Boundary terms in a cluster bound for the t–J model on the sodalite net at n = 1/2

Spin-½ electrons move on an infinite three-dimensional lattice with sites A, B, C, D, E and F in each cell, and the operators c are projected so that no site is doubly occupied. Each cell's bonds, with the far end's cell offset in brackets, are A–B, A–C, B–D, C–E, D–F, E–F, A–E(1,0,0), B–F(1,0,0), C–B(0,1,0), E–D(0,1,0), D–A(0,0,1), F–C(0,0,1). Each site has four bonds.

  H = Σ_bonds [−t T_ij + J(S_i·S_j − (1/4) n_i n_j)],

with T_ij = Σ_σ (c†_iσ c_jσ + h.c.), n_i = n_i↑ + n_i↓ and S_i the spin at i. Here t = 1 and J = 1.5. There are n = 1/2 electrons per site, or 3 per cell, and e is the ground-state energy per site.

Take the cluster A000 B000 C100 D100 E100 F100 C101 D110, with sites numbered 1 to 8 in that order. Sites are named by position, so B100 is site B of cell (1,0,0). Which equalities between the means of equivalent operators raise its lower bound on e most, once the weights of H's own terms are optimized?

Bounds are rounded outwards (lower ones down, upper ones up). Gaps and percentages come from the printed numbers.

Averaging a ground state over the lattice's symmetries keeps its energy and gives equivalent terms equal means. All sites are equivalent. So if a cluster operator h has the same total coefficient, for each type of term, as one cell of H − μ Σ n_i, then 6e − 3μ = ⟨h⟩, which is at least the lowest level λ of h over all sectors of particle number and Sᶻ. Each bound has its own best μ, and a cluster's means refer to a mixture of the lowest states of h with the right density. The cluster has the bonds 12 15 26 35 46 56 58 67. Equal weights give
  h = −1.5(T_12 + T_15 + T_26 + T_35 + T_46 + T_56 + T_58 + T_67) + 2.25(S_1·S_2 + S_1·S_5 + S_2·S_6 + S_3·S_5 + S_4·S_6 + S_5·S_6 + S_5·S_8 + S_6·S_7) − 0.5625(n_1 n_2 + n_1 n_5 + n_2 n_6 + n_3 n_5 + n_4 n_6 + n_5 n_6 + n_5 n_8 + n_6 n_7) − μ[0.75(n_1 + n_2 + n_3 + n_4 + n_5 + n_6 + n_7 + n_8)],
and e ≥ −1.6207 at μ ≈ −1.06. The largest sector has 560 states. Some of the means that should agree are (uncertified)
  T_12 0.363, T_15 0.476, T_35 0.614, T_56 0.141;
  S_1·S_2 −0.164, S_1·S_5 −0.242, S_3·S_5 −0.102, S_5·S_6 −0.084;
  n_1 n_2 0.397, n_1 n_5 0.402, n_3 n_5 0.153, n_5 n_6 0.476;
  n_1 0.634, n_3 0.338, n_5 0.690.
The optimized weights, at μ = −1.55, round to
  h = −1.02 T_12 − 2.9(T_15 + T_26)/2 − 4.59(T_35 + T_46 + T_58 + T_67)/4 − 3.49 T_56 + 0.64 S_1·S_2 + 3.05(S_1·S_5 + S_2·S_6)/2 + 8.75(S_3·S_5 + S_4·S_6 + S_5·S_8 + S_6·S_7)/4 + 5.56 S_5·S_6 − 0.55 n_1 n_2 − 1.49(n_1 n_5 + n_2 n_6)/2 − 1.05(n_3 n_5 + n_4 n_6 + n_5 n_8 + n_6 n_7)/4 − 1.41 n_5 n_6 + 1.21(n_1 + n_2)/2 + 1.43(n_3 + n_4 + n_7 + n_8)/4 + 6.66(n_5 + n_6)/2.
With 0, 1, 2, … electrons the lowest levels are about 0.00, −2.28, −3.99, −4.032, −4.057, −4.00, −3.65, −2.92, −2.13. The proved minimum gives e ≥ [−4.0570 − 1.55 × 3]/6 ≥ −1.4512. A separate certificate, not shown, has less rounded coefficients, and its own minimum over all particle numbers gives −1.4511.

Upper bounds come from trial states. Uncorrelated sites, filled at random, have energy −0.1875. A Fermi sea with one fixed spin direction on each site (hardly any net spin) gives e ≤ −0.8522. Separate rods holding 7/9 of the bonds, in matrix-product states of bond dimension 120, give e ≤ −1.0680. A gap is the distance from a lower bound to −1.0680, relative to the energy −0.1875 + 1.0680 = 0.8805 gained over the uncorrelated sites.

If operators O₁ and O₂ are equivalent in the lattice, a multiple of O₁ − O₂ may be added to h, and the best one forces ⟨O₁⟩ = ⟨O₂⟩. Below, operators are averaged over the permutations generated by (4 7), (3 8) and (1 2)(3 4)(5 6)(7 8). We write S_ij = ½ c†_i σ c_j + h.c. (σ being the Pauli matrices). For the five types of operator whose means disagree most, among simple ones on up to three orbitals, imposing just the most violated relation gives
  T_38 − T_16, with mean 0.363: e ≥ −1.4238;
  n_5 T_38 − n_1 T_25, with mean 0.225: e ≥ −1.4194;
  T_13 − T_36, with mean 0.185: e ≥ −1.4289;
  n_1 T_38 − n_3 T_16, with mean 0.183: e ≥ −1.4310;
  n_3 T_18 − n_3 T_68, with mean 0.127: e ≥ −1.4347.
Each step below makes such trials and keeps the best, reoptimizing all coefficients. An arrow is a translation, and ~ another symmetry.
step | O₁ | O₂ | their sites | ⟨O₁⟩, ⟨O₂⟩ before | both after | lower bound | its rise as a share of the starting gap
1 | n_5 T_38 | n_1 T_25 | E100 C100 D110 ~ A000 B000 E100 | 0.343, 0.118 | 0.150 | −1.4194 | 8.3%
2 | T_13 | T_36 | A000 C100 ~ C100 F100 | 0.350, 0.176 | 0.239 | −1.4023 | 4.5%
3 | S_3·S_56 | S_3·S_15 | C100 E100 F100 ~ C100 A000 E100 | −0.058, −0.113 | −0.071 | −1.3958 | 1.7%
4 | S_1·S_56 | S_3·S_58 | A000 E100 F100 ~ C100 E100 D110 | −0.080, −0.141 | −0.089 | −1.3932 | 0.7%
5 | T_38 | T_16 | C100 D110 ~ A000 F100 | 0.399, 0.328 | 0.323 | −1.3905 | 0.7%
6 | n_3 n_8 | n_1 n_6 | C100 D110 ~ A000 F100 | 0.299, 0.230 | 0.231 | −1.3896 | 0.2%
7 | n_1 T_24 | n_1 T_45 | A000 B000 D100 ~ A000 D100 E100 | 0.148, 0.131 | 0.139 | −1.3894 | 0.1%
8 | S_1·S_25 | S_5·S_16 | A000 B000 E100 ~ E100 A000 F100 | −0.092, −0.111 | −0.106 | −1.3886 | 0.2%
9 | S_3·S_12 | S_3·S_26 | C100 A000 B000 ~ C100 B000 F100 | 0.025, 0.009 | 0.013 | −1.3884 | 0.1%

At step 3 the largest mismatch, 0.061 between S_3·S_68 and S_3·S_18, would have gained 0.0012, against 0.0065 for the one kept.

Optimizing the weights of H's terms imposes 11 relations and gives −1.4511. Whole families add to that:
family | more relations | lower bound | share of that gap closed
+ n_k T_ij | 18 | −1.3981 | 14%
+ S_k·S_ij | 18 | −1.3999 | 13%
+ T_ij | 2 | −1.4083 | 11%
+ n_k S_i·S_j | 18 | −1.4184 | 8.5%
+ S_i·S_j | 2 | −1.4308 | 5.3%
+ n_k n_i n_j | 6 | −1.4373 | 3.6%
+ n_i n_j | 2 | −1.4423 | 2.3%
+ the families on up to two orbitals together | 6 | −1.3945 | 15%
+ the families on up to three orbitals together | 66 | −1.3854 | 17%
The single families' largest mismatches at the optimized weights are n_5 T_38 0.343 against n_1 T_25 0.118; S_5·S_24 −0.020 against S_3·S_18 −0.143; T_38 0.697 against T_16 0.334; n_3 S_1·S_6 −0.019 against n_5 S_4·S_7 −0.048; S_1·S_6 −0.042 against S_3·S_8 −0.114; n_1 n_3 n_6 0.087 against n_1 n_3 n_8 0.033; n_1 n_6 0.229 against n_3 n_8 0.151.
The last row took 9 s from a warm start, and the nine chosen relations reach 95% of its gain over their starting point.

The gap 0.3174 of the best bound splits among the terms of H by the difference of their uncertified means:
term | coefficient per site | mean in the bound | in the best trial state | part of the gap
T_ij | −2 | 0.4926 | 0.3675 | 0.250
S_i·S_j | 3 | −0.0808 | −0.0561 | 0.074
n_i n_j | −0.75 | 0.2103 | 0.2197 | −0.007

Result: −1.3854 ≤ e ≤ −1.0680, a gap of 36%. The lower bound comes from adding the families on up to three orbitals together, by a separate certificate that is not shown. The best mean-field energy found, −0.8522, is too high by 0.2158 to 0.5332.